Both bounds from the moments of r₁₂: masses 3/2 and 1 with the repulsion 1/(6r²)

In the 3D continuum, two particles around a fixed centre have, in scaled units,
H = p₁²/3 + p₂²/2 − 1/r₁ − 1/r₂ + V, with V = 1/(6r₁₂²).
Bound the lowest energy E.

Final and intermediate bounds are rounded outwards (lower ones down, upper ones up), with their terms rounded in the safe direction and Δ down. Gaps come from the printed bounds.

1. The bare state. Without V the ground state is φ = exp(−3r₁/2 − r₂), at −5/4, and the next level is 3/8 higher. That alone gives E ≥ −1.25. Convolving the two clouds gives u = r₁₂ the density −(20.736u − 12.96u²)e^(−2u) + (20.736u + 8.64u²)e^(−3u), so
⟨1/u²⟩ = 9.36 − 20.736·ln(3/2) ≈ 0.952276, ⟨1/u⟩ = 0.744, ⟨u⟩ = 1.852, ⟨u²⟩ = 13/3, ⟨u³⟩ = 27491/2250, ⟨u⁴⟩ = 725/18, ⟨u⁵⟩ = 410329/2700, ⟨u⁶⟩ = 52325/81.

2. Lower bounds. For any f(u), write ⟨f⟩φ as fφ plus a part orthogonal to φ. A state's overlap with the first is limited by its ⟨V⟩, and with the second by its excitation energy, through Cauchy–Schwarz. So E ≥ −5/4 + Δ whenever 0 < Δ < 3/8 and ⟨f⟩²/Δ ≥ ⟨f²/V⟩ + Var f/(3/8 − Δ).
f = 1 is Bazley's choice: ⟨1/V⟩ ≤ 26 allows Δ = 0.0384, so E ≥ −1.2116.
f = 1 − 0.23u: f² = 1 − 0.46u + 0.0529u², ⟨f⟩ ≥ 0.57404, ⟨f²/V⟩ ≤ 5.0619 and Var f ≤ 0.04780. As 0.57404²/0.0631 ≥ 5.0619 + 0.04780/(3/8 − 0.0631), E ≥ −1.1869.
f = 1 − 0.45u + 0.05u²: f² = 1 − 0.9u + 0.3025u² − 0.045u³ + 0.0025u⁴, ⟨f⟩ ≥ 0.38326, ⟨f²/V⟩ ≤ 1.7827 and Var f ≤ 0.04802. As 0.38326²/0.0755 ≥ 1.7827 + 0.04802/(3/8 − 0.0755), E ≥ −1.1745.

3. Upper bounds. The trial state g(u)φ lies ⟨(5/6)g′² + Vg²⟩/⟨g²⟩ above −5/4.
g = 1: E ≤ −5/4 + 0.15872 ≤ −1.0912.
g = 1 + 0.26u: g² = 1 + 0.52u + 0.0676u² and g′² = 0.0676, so E ≤ −5/4 + (0.05634 + 0.23446)/2.2559 ≤ −1.1210.
g = 1 + 0.4u − 0.035u²: g² = 1 + 0.8u + 0.09u² − 0.028u³ + 0.001225u⁴ and g′² = 0.16 − 0.056u + 0.0049u², so E ≤ −5/4 + (0.06461 + 0.26516)/2.5788 ≤ −1.1221.

Result: −1.1745 ≤ E ≤ −1.1221. Relative to the trial energy's rise above step 1, 0.1279, the gaps are 70.0% (constant f), 50.7% (linear f) and 41.0% (quadratic f).

Second case. Two particles around a fixed centre have, in scaled units,
H = p₁²/3 + p₂²/2 − 1/r₁ − 1/r₂ + V, with V = 1/(10r₁₂²).

1. The bare state. As in the last case.

2. Lower bounds. Now E ≥ −5/4 + Δ whenever 0 < Δ < 3/8 and ⟨f⟩²/Δ ≥ ⟨f²/V⟩ + Var f/(3/8 − Δ).
f = 1 is Bazley's choice: ⟨1/V⟩ ≤ 43.334 allows Δ = 0.02307, so E ≥ −1.22693.
f = 1 − 0.23u: f² = 1 − 0.46u + 0.0529u², ⟨f⟩ ≥ 0.57404, ⟨f²/V⟩ ≤ 8.4365 and Var f ≤ 0.04780. As 0.57404²/0.03841 ≥ 8.4365 + 0.04780/(3/8 − 0.03841), E ≥ −1.21159.
f = 1 − 0.46u + 0.052u²: f² = 1 − 0.92u + 0.3156u² − 0.04784u³ + 0.002704u⁴, ⟨f⟩ ≥ 0.37341, ⟨f²/V⟩ ≤ 2.8057 and Var f ≤ 0.04872. As 0.37341²/0.04719 ≥ 2.8057 + 0.04872/(3/8 − 0.04719), E ≥ −1.20281.

3. Upper bounds. The trial state g(u)φ lies ⟨(5/6)g′² + Vg²⟩/⟨g²⟩ above −5/4.
g = 1: E ≤ −5/4 + 0.095228 ≤ −1.15477.
g = 1 + 0.14u: g² = 1 + 0.28u + 0.0196u² and g′² = 0.0196, so E ≤ −5/4 + (0.01634 + 0.11802)/1.6034 ≤ −1.16620.
g = 1 + 0.22u − 0.02u²: g² = 1 + 0.44u + 0.0084u² − 0.0088u³ + 0.0004u⁴ and g′² = 0.0484 − 0.0176u + 0.0016u², so E ≤ −5/4 + (0.01895 + 0.12735)/1.7598 = −5867/5028 ≤ −1.16686.

Result: −1.20281 ≤ E ≤ −1.16686. Relative to the trial energy's rise above step 1, 0.08314, the gaps are 72.3% (constant f), 53.8% (linear f) and 43.2% (quadratic f).

Third case. Two particles around a fixed centre have, in scaled units,
H = p₁²/3 + p₂²/2 − 1/r₁ − 1/r₂ + V, with V = 1/(20r₁₂²).

1. The bare state. As in the last case.

2. Lower bounds. Now E ≥ −5/4 + Δ whenever 0 < Δ < 3/8 and ⟨f⟩²/Δ ≥ ⟨f²/V⟩ + Var f/(3/8 − Δ).
f = 1 is Bazley's choice: ⟨1/V⟩ ≤ 86.667 allows Δ = 0.01153, so E ≥ −1.23847.
f = 1 − 0.24u: f² = 1 − 0.48u + 0.0576u², ⟨f⟩ ≥ 0.55552, ⟨f²/V⟩ ≤ 15.772 and Var f ≤ 0.05204. As 0.55552²/0.01938 ≥ 15.772 + 0.05204/(3/8 − 0.01938), E ≥ −1.23062.
f = 1 − 0.47u + 0.053u²: f² = 1 − 0.94u + 0.3269u² − 0.04982u³ + 0.002809u⁴, ⟨f⟩ ≥ 0.35922, ⟨f²/V⟩ ≤ 5.1652 and Var f ≤ 0.05108. As 0.35922²/0.02429 ≥ 5.1652 + 0.05108/(3/8 − 0.02429), E ≥ −1.22571.

3. Upper bounds. The trial state g(u)φ lies ⟨(5/6)g′² + Vg²⟩/⟨g²⟩ above −5/4.
g = 1: E ≤ −5/4 + 0.047614 ≤ −1.20238.
g = 1 + 0.07u: g² = 1 + 0.14u + 0.0049u² and g′² = 0.0049, so E ≤ −5/4 + (0.004084 + 0.053067)/1.2805 ≤ −1.20536.
g = 1 + 0.1u − 0.009u²: g² = 1 + 0.2u − 0.008u² − 0.0018u³ + 0.000081u⁴ and g′² = 0.01 − 0.0036u + 0.000324u², so E ≤ −5/4 + (0.003948 + 0.054505)/1.3170 ≤ −1.20561.

Result: −1.22571 ≤ E ≤ −1.20561. Relative to the trial energy's rise above step 1, 0.04439, the gaps are 74.0% (constant f), 56.3% (linear f) and 45.3% (quadratic f).